A particle in a polyomino of 16 squares with two partitions

A B C · ·
D E F G ·
H I J K ·
L M N O P

A to P are unit squares. Walls of zero thickness stand between G and K and between J and N. Bound the lowest eigenvalue λ of the continuum −∇² in the lettered region, with ψ = 0 on its walls. How much does λ rise when one square is removed?

Bounds, including those on each rise, are rounded outwards (lower ones down, upper ones up). Gaps and rises come from the printed bounds.

Enlarging the region lowers λ, so the enclosing 5×4 box gives λ ≥ π²(1/25 + 1/16) ≥ 1.011. Rounding it into a disc of the same area 16 also lowers it (Faber–Krahn), so λ ≥ 2.4048²π/16 ≥ 1.135. Along a wall-to-wall chord of length ℓ, the kinetic energy is at least π²/ℓ² per unit probability. Summed over the axis-parallel chords through a point, 1/ℓ² is 1/25 + 1/16 = 41/400 in L and M; 1/16 + 1/16 = 1/8 in D, E, H and I; 1/16 + 1/9 = 25/144 in A, B, F and J; 1/9 + 1/9 = 2/9 in C; 1/25 + 1/4 = 29/100 in O; 1/16 + 1/4 = 5/16 in K; and no less in G, N and P. So λ ≥ 41π²/400 ≥ 1.011.

The inscribed 3×3 rectangle ABCDEFHIJ gives λ ≤ 2π²/9 ≤ 2.194. A better trial state mixes the normalized ground states of two rectangles, each extended by zero: u₁ on ABCDEFHIJ (3×3, level 2.194) and u₂ on ABDEHILM (2×4, level 3.085). Where they overlap, (∫uᵢuⱼ, ∫∇uᵢ·∇uⱼ) is (0.722, 1.24) for u₁u₂. These are rounded to the safe side, and ψ = 10u₁ + 3u₂ has ∫ψ² ≥ 152.32 and ∫|∇ψ|² ≤ 321.565, so λ ≤ 2.112.

Hersch's method gives each shared edge its own number p, and adds p∫ψ² over that edge to the energy on one side and −p∫ψ² on the other, which changes nothing in total. Each square then separates into intervals with these Robin coefficients at their ends (∞ at walls), and λ is at least the lowest square's level. The table gives each interval's two coefficients and its ground state, with rounded constants and coordinates measured within the square, and adds up the exact levels, each rounded down.

square | x ends: ground state | y ends: ground state | level ≥
A | (∞, −0.66): sin(0.976x) | (−0.72, ∞): sin(0.891(1−y)) | 0.953 + 0.794 = 1.747
B | (0.66, 0.39): cos(0.975x − 0.59) | (−0.72, ∞): sin(0.891(1−y)) | 0.951 + 0.794 = 1.745
C | (−0.39, ∞): sin(1.27(1−x)) | (−0.96, ∞): sin(0.345(1−y)) | 1.622 + 0.119 = 1.741
D | (∞, −0.63): sin(1.02x) | (0.1, 0.72): cos(0.833y − 0.12) | 1.031 + 0.693 = 1.724
E | (0.63, 0.38): cos(0.959x − 0.58) | (0.2, 0.72): cos(0.896y − 0.22) | 0.919 + 0.803 = 1.722
F | (−0.38, 2.87): sin(0.864(1−x) + 0.29) | (0.22, 0.96): cos(0.989y − 0.22) | 0.746 + 0.978 = 1.724
G | (−2.87, ∞): sinh(2.85(1−x)) | (∞, ∞): sin(πy) | −8.128 + 9.869 = 1.741
H | (∞, −0.56): sin(1.10x) | (0.84, −0.1): cos(0.723y − 0.86) | 1.209 + 0.522 = 1.731
I | (0.56, 0.78): cos(1.09x − 0.47) | (1.12, −0.2): sin(0.727y + 0.58) | 1.195 + 0.528 = 1.723
J | (−0.78, 1.83): sinh(0.530(1−x) + 0.30) | (∞, −0.22): sin(1.42y) | −0.281 + 2.007 = 1.726
K | (−1.83, ∞): sinh(1.72(1−x)) | (1.45, ∞): sin(2.16(1−y)) | −2.943 + 4.672 = 1.729
L | (∞, −0.54): sin(1.12x) | (∞, −0.84): sin(0.682y) | 1.259 + 0.464 = 1.723
M | (0.54, 2.77): sin(1.45(1−x) + 0.48) | (∞, −1.12): sinh(0.607y) | 2.093 − 0.369 = 1.724
N | (−2.77, −1.8): cosh(2.85(1−x) − 0.74) | (∞, ∞): sin(πy) | −8.138 + 9.869 = 1.731
O | (1.8, 2.87): sin(1.80(1−x) + 0.56) | (∞, −1.45): sinh(1.22y) | 3.230 − 1.478 = 1.752
P | (−2.87, ∞): sinh(2.85(1−x)) | (∞, ∞): sin(πy) | −8.128 + 9.869 = 1.741

Hence λ ≥ 1.722, set by E. Subdividing tightens this. Each row below uses the optimal p on its grid for the lower bound, and Rayleigh–Ritz with piecewise biquadratic functions for the upper one. Graded parts grow as 1:3:5:… from both ends.

parts per side | numbers p | functions | lower | upper | gap/upper | time
1 | 21 | 42 | 1.726 | 1.872 | 7.8% | 8 ms
2 equal | 106 | 212 | 1.762 | 1.852 | 4.9% | 20 ms
4 equal | 468 | 936 | 1.792 | 1.841 | 2.7% | 50 ms
8 equal | 1960 | 3920 | 1.810 | 1.836 | 1.4% | 0.2 s
8 graded | 1960 | 3920 | 1.821 | 1.833 | 0.65% | 0.2 s
16 graded | 8016 | 16032 | 1.8279 | 1.8314 | 0.19% | 1.0 s

The certificate's 1.722 closes 84% of the gap between Faber–Krahn's 1.135 and the upper bound 1.8314.

Removing a square can only raise λ. The same method encloses the new level, here for seven of the squares, favouring the well-occupied ones, beside the (uncertified) probability that each held before. Rises are measured from [1.8279, 1.8314].

removed | probability | lower | upper | rise
C | 2.9% | 2.194 | 2.203 | 19% to 21%
D | 9.3% | 2.798 | 2.816 | 52% to 55%
E | 30% | 4.195 | 4.214 | 129% to 131%
F, which cuts off G | 12% | 2.798 | 2.806 | 52% to 54%
H | 7.3% | 2.487 | 2.498 | 35% to 37%
I | 19% | 3.281 | 3.290 | 79% to 80%
M | 2.3% | 2.052 | 2.057 | 12% to 13%